Ground-state bootstrap of a Kerr oscillator with one- and four-photon driving

A bosonic mode a has, with no cut-off on the number of quanta,
  H = a†²a² − a†a − 0.25(a† + a) + 0.1(a†⁴ + a⁴) − 0.25(a†³a + a†a³).
Bound its lowest eigenvalue E₀ on both sides.

Bounds, including derived ones, are rounded outwards (lower ones down, upper ones up). Widths, growth factors and percentages come from the printed numbers, and keep two significant digits.

Means are taken in a ground state, averaged over complex conjugation, so they are real. The equation of motion is
  [a, H] = 0.4a†³ − 0.75a†²a + 2a†a² − 0.25a³ − a − 0.25
For y(m, n) = ⟨a†ᵐaⁿ⟩, stationarity is the recursion
  −0.4n y(m + 3, n − 1) − 0.25(m − 3n) y(m + 2, n) + 2(m − n) y(m + 1, n + 1) − 0.25(3m − n) y(m, n + 2) + 0.4m y(m − 1, n + 3) − 0.6n(n − 1) y(m + 2, n − 2) + 0.75n(n − 1) y(m + 1, n − 1) + (m − n)(m + n − 2) y(m, n) − 0.75m(m − 1) y(m − 1, n + 1) + 0.6m(m − 1) y(m − 2, n + 2) + 0.25n y(m, n − 1) − 0.25m y(m − 1, n) − 0.4n(n − 2)(n − 1) y(m + 1, n − 3) + 0.25n(n − 2)(n − 1) y(m, n − 2) − 0.25m(m − 2)(m − 1) y(m − 2, n) + 0.4m(m − 2)(m − 1) y(m − 3, n + 1) − 0.1n(n − 3)(n − 2)(n − 1) y(m, n − 4) + 0.1m(m − 3)(m − 2)(m − 1) y(m − 4, n) = 0
Some of its first cases, as ⟨[O, H]⟩ = 0, are
  O = a: 0.15⟨a³⟩ + 1.25⟨a†a²⟩ − ⟨a⟩ − 0.25 = 0
  O = a²: −0.5⟨a⁴⟩ + 4.8⟨a†a³⟩ − 1.5⟨a†²a²⟩ + 1.2⟨a²⟩ − 1.5⟨a†a⟩ − 0.5⟨a⟩ = 0
  O = a†a²: −0.4⟨a⁵⟩ + 1.05⟨a†a⁴⟩ + 0.75⟨a†²a³⟩ + 1.2⟨a³⟩ − 0.5⟨a†a²⟩ + 0.25⟨a²⟩ − 0.5⟨a†a⟩ = 0
  O = a³: −0.75⟨a⁵⟩ + 6⟨a†a⁴⟩ − 1.05⟨a†²a³⟩ + 3⟨a³⟩ − 0.9⟨a†a²⟩ − 0.75⟨a²⟩ + 0.9⟨a⟩ = 0
No operator lowers the ground energy, so ⟨O†[H, O]⟩ ≥ 0:
  O = a: −0.4⟨a⁴⟩ + ⟨a†a³⟩ − 2⟨a†²a²⟩ + ⟨a†a⟩ + 0.25⟨a⟩ ≥ 0
  O = a†: 0.4⟨a⁴⟩ − ⟨a†a³⟩ + 2⟨a†²a²⟩ − 1.5⟨a²⟩ + 3⟨a†a⟩ − 0.25⟨a⟩ − 1 ≥ 0
  O = a†a: −1.6⟨a⁴⟩ + ⟨a†a³⟩ + 0.25⟨a⟩ ≥ 0
  O = a²: −0.8⟨a†a⁵⟩ + 2⟨a†²a⁴⟩ − 4⟨a†³a³⟩ − 1.2⟨a⁴⟩ + 1.5⟨a†a³⟩ + 0.5⟨a†a²⟩ ≥ 0
  O = a†²: 0.8⟨a†a⁵⟩ − 2⟨a†²a⁴⟩ + 4⟨a†³a³⟩ + 2.8⟨a⁴⟩ − 11.5⟨a†a³⟩ + 24⟨a†²a²⟩ − 0.5⟨a†a²⟩ − 12⟨a²⟩ + 24⟨a†a⟩ − ⟨a⟩ ≥ 0

For a short certificate, H equals −1.6 + v†Gv, where the positive pivots of G's Gaussian elimination show that it is a sum of squares:
  v = (a², a†a, a†², a, a†, 1), G = [0.3606, −0.1836, 0.1, −0.15, 0.0463, 0.12; −0.1836, 0.611, −0.0664, 0.2419, −0.107, −0.931; 0.1, −0.0664, 0.0284, −0.0463, 0.0151, 0.0591; −0.15, 0.2419, −0.0463, 0.1171, −0.0463, −0.328; 0.0463, −0.107, 0.0151, −0.0463, 0.0203, 0.1548; 0.12, −0.931, 0.0591, −0.328, 0.1548, 1.5229], pivots ≈ 0.36, 0.52, 2.1×10⁻⁴, 0.0015, 6.3×10⁻⁴, 0.019
So E₀ ≥ −1.6. With squares only, the optimum has ⟨(a†a − 1)(a†a − 2)⟩ = −0.046, which no whole number of quanta allows. Imposing (a†a − 1)(a†a − 2) ≥ 0 and (a†a − 2)(a†a − 3) ≥ 0, chosen near the mean number of quanta that diagonalization gives, closes 1.3% of its distance from the best upper bound found below.

By themselves, squares O†O with O above degree 2 add nothing, since their leading terms can't cancel. They count in the rows that impose both ⟨O†O⟩ ≥ 0 and ⟨O†[H, O]⟩ ≥ 0, which do not use the products. The table has the least and greatest ⟨H⟩ that the constraints allow, for all O up to a degree, from exactly checked semidefinite duals. The width between them is relative to 0.532, the best upper bound's gain over the best coherent state, whose energy is about −0.820.

constraints | free moments | lower | upper | width | seconds
squares only | 8 | −1.5750 | none | — | 0.01
squares and such products | 8 | −1.5721 | none | — | 0.01
both, degree 2 | 9 | −1.575 | 0.001 | 3.0 | 0.02
both, degree 3 | 12 | −1.392 | −0.332 | 2.0 | 0.04
both, degree 4 | 15 | −1.3517002 | −1.3502 | 0.0028 | 0.07
both, degree 5 | 18 | −1.351699116 | −1.35169898 | 2.6×10⁻⁷ | 0.2

A trial state with 70 oscillator states gives E₀ ≤ −1.351699115. With constraints left out at degree 4, each bound's distance from the opposite end of the best interval, [−1.351699116, −1.351699115], grows by the factor in brackets:

restriction | lower | upper
O above degree 2 only annihilates | −1.455 (×95000) | −0.005 (×900)
O above degree 2 has at most one creation operator | −1.375 (×21000) | −0.312 (×690)
⟨O†[H, O]⟩ ≥ 0 only to degree 3, stationarity kept | −1.3517006 (×1.4) | −1.338 (×9.1)
⟨O†O⟩ only to degree 3 | −1.391 (×36000) | −0.734 (×410)

With ⟨H⟩ at most the trial state's energy, the constraints bound other means, beside uncertified values.

mean of | certified at degree 4 | an optimum with squares only
a†a | [1.21252, 1.21254] | 1.58
a†²a² | [0.58680, 0.58682] | 1.11
a† + a | [1.50711, 1.50713] | 1.48
a†² + a² | [0.97694, 0.97696] | 1.07

The best coherent state, rounded to a = 0.9 − 0.3i, gives E₀ ≤ −0.818. On the Fock states |0⟩, |1⟩, |2⟩, |3⟩, |4⟩,
  H = [0, −0.25, 0, 0, 0.2√6; −0.25, −1, −0.25√2, −0.25√6, 0; 0, −0.25√2, 0, −0.25√3, −√3; 0, −0.25√6, −0.25√3, 3, −0.5; 0.2√6, 0, −√3, −0.5, 8],
and the vector (0.16, 1, 0.44, 0.2, 0.08) gives E₀ ≤ −1.316. The ratio ⟨a†²a²⟩/⟨a†a⟩² is in [0.3991, 0.3992], so the number distribution is narrower than Poisson's.